Ten impenetrable particles of unequal masses

Point particles of masses 4, 3, 4, 4, 3, 4, 4, 4, 4 and 4 keep that order in a hard box of length 1. H = −Σ(1/mᵢ)∂ᵢ², and ψ vanishes at every contact, so this is a billiard in a 10-simplex. Bound its ground energy E, in units of π².

Bounds are rounded outwards (lower ones down, upper ones up). Percentages come from the printed bounds.

Equal masses m are free fermions with E = 385/m, and adding mass lowers E, so 385/4 ≤ E ≤ 385/3.

Let s₀, …, s₁₀ be the gaps. Their product φ is positive, and its local energy Hφ/φ, whose minimum is a lower bound (Barta), is 1/(2s₀s₁) + 2/(3s₁s₂) + 1/(2s₂s₃) + 1/(2s₃s₄) + 2/(3s₄s₅) + 1/(2s₅s₆) + 1/(2s₆s₇) + 1/(2s₇s₈) + 1/(2s₈s₉) + 1/(2s₉s₁₀). Apply AM–GM with the weights (8, 6, 6, 6, 7, 6, 6, 6, 6, 8)/65. The resulting monomial is least at s = (8, 14, 12, 12, 13, 13, 12, 12, 12, 14, 8)/130, so π²E ≥ 8×65³/(8¹⁶·12⁶⁰·13²⁶·14²⁸·18⁶·21⁷·24³⁶·32¹⁶)^(1/65), or E ≥ 62.60.

Dropping the kinetic energy of every (k + 1)-th particle turns it into a wall that may stand anywhere. A block between walls costs e/length², and by Hölder the blocks together cost at least (Σ∛e)³. Unequal blocks are triangles and tetrahedra, certified by finite elements. Their e and all cube roots are rounded down.

k | frozen particles | blocks' masses and e | cost
1 | 1, 3, 5, 7, 9 | (3) 1/3; (4) 1/4; (4) 1/4; (4) 1/4; (4) 1/4 | (0.693 + 0.629 + 0.629 + 0.629 + 0.629)³ ≥ 33.04
1 | 2, 4, 6, 8, 10 | (4) 1/4; (4) 1/4; (3) 1/3; (4) 1/4; (4) 1/4 | (0.629 + 0.629 + 0.693 + 0.629 + 0.629)³ ≥ 33.04
2 | 1, 4, 7, 10 | (3, 4) 1.450; (3, 4) 1.450; (4, 4) 5/4 | (1.131 + 1.131 + 1.077)³ ≥ 37.22
2 | 2, 5, 8 | (4) 1/4; (4, 4) 5/4; (4, 4) 5/4; (4, 4) 5/4 | (0.629 + 1.077 + 1.077 + 1.077)³ ≥ 57.51
2 | 3, 6, 9 | (4, 3) 1.450; (4, 3) 1.450; (4, 4) 5/4; (4) 1/4 | (1.131 + 1.131 + 1.077 + 0.629)³ ≥ 62.47
3 | 1, 5, 9 | (3, 4, 4) 3.888; (4, 4, 4) 7/2; (4) 1/4 | (1.572 + 1.518 + 0.629)³ ≥ 51.43
3 | 2, 6, 10 | (4) 1/4; (4, 4, 3) 3.888; (4, 4, 4) 7/2 | (0.629 + 1.572 + 1.518)³ ≥ 51.43
3 | 3, 7 | (4, 3) 1.450; (4, 3, 4) 3.835; (4, 4, 4) 7/2 | (1.131 + 1.565 + 1.518)³ ≥ 74.83
3 | 4, 8 | (4, 3, 4) 3.835; (3, 4, 4) 3.888; (4, 4) 5/4 | (1.565 + 1.572 + 1.077)³ ≥ 74.83

Each particle moves in k of its k + 1 rows, so E ≥ 33.04 + 33.04 ≥ 66.08, E ≥ (37.22 + 57.51 + 62.47)/2 ≥ 78.60 and E ≥ (51.43 + 51.43 + 74.83 + 74.83)/3 ≥ 84.17. From above, try Πsᵃ, with a power a for each gap.

gap | adjacent Σ1/m | a | Σ(1/m)/(2a − 1) | mean s
s₀ | 1/4 | 5/4 | 1/6 | 3.5/43 = 0.081
s₁ | 1/4 + 1/3 = 7/12 | 3/2 | 7/24 | 4/43 = 0.093
s₂ | 1/3 + 1/4 = 7/12 | 3/2 | 7/24 | 4/43 = 0.093
s₃ | 1/4 + 1/4 = 1/2 | 3/2 | 1/4 | 4/43 = 0.093
s₄ | 1/4 + 1/3 = 7/12 | 3/2 | 7/24 | 4/43 = 0.093
s₅ | 1/3 + 1/4 = 7/12 | 3/2 | 7/24 | 4/43 = 0.093
s₆ | 1/4 + 1/4 = 1/2 | 3/2 | 1/4 | 4/43 = 0.093
s₇ | 1/4 + 1/4 = 1/2 | 3/2 | 1/4 | 4/43 = 0.093
s₈ | 1/4 + 1/4 = 1/2 | 3/2 | 1/4 | 4/43 = 0.093
s₉ | 1/4 + 1/4 = 1/2 | 3/2 | 1/4 | 4/43 = 0.093
s₁₀ | 1/4 | 5/4 | 1/6 | 3.5/43 = 0.081

With Σ(2a + 1) = 43 and the fourth column's sum, Dirichlet's integral gives π²E ≤ 42×41×(11/4)/4. A polynomial factor improves on it:

degree | terms | E ≤ | excess over 96.25 | time
0 | 1 | 120.0 | 25% | 9 ms
1 | 11 | 118.9 | 24% | 10 ms
2 | 66 | 110.9 | 15% | 20 ms
3 | 286 | 108.8 | 13% | 0.2 s

So 96.25 ≤ E ≤ 108.8, where the lower bound is the equal-mass one, which no later step beats. The last trial state has the mean gaps (0.073, 0.097, 0.097, 0.094, 0.098, 0.098, 0.093, 0.093, 0.092, 0.092, 0.073).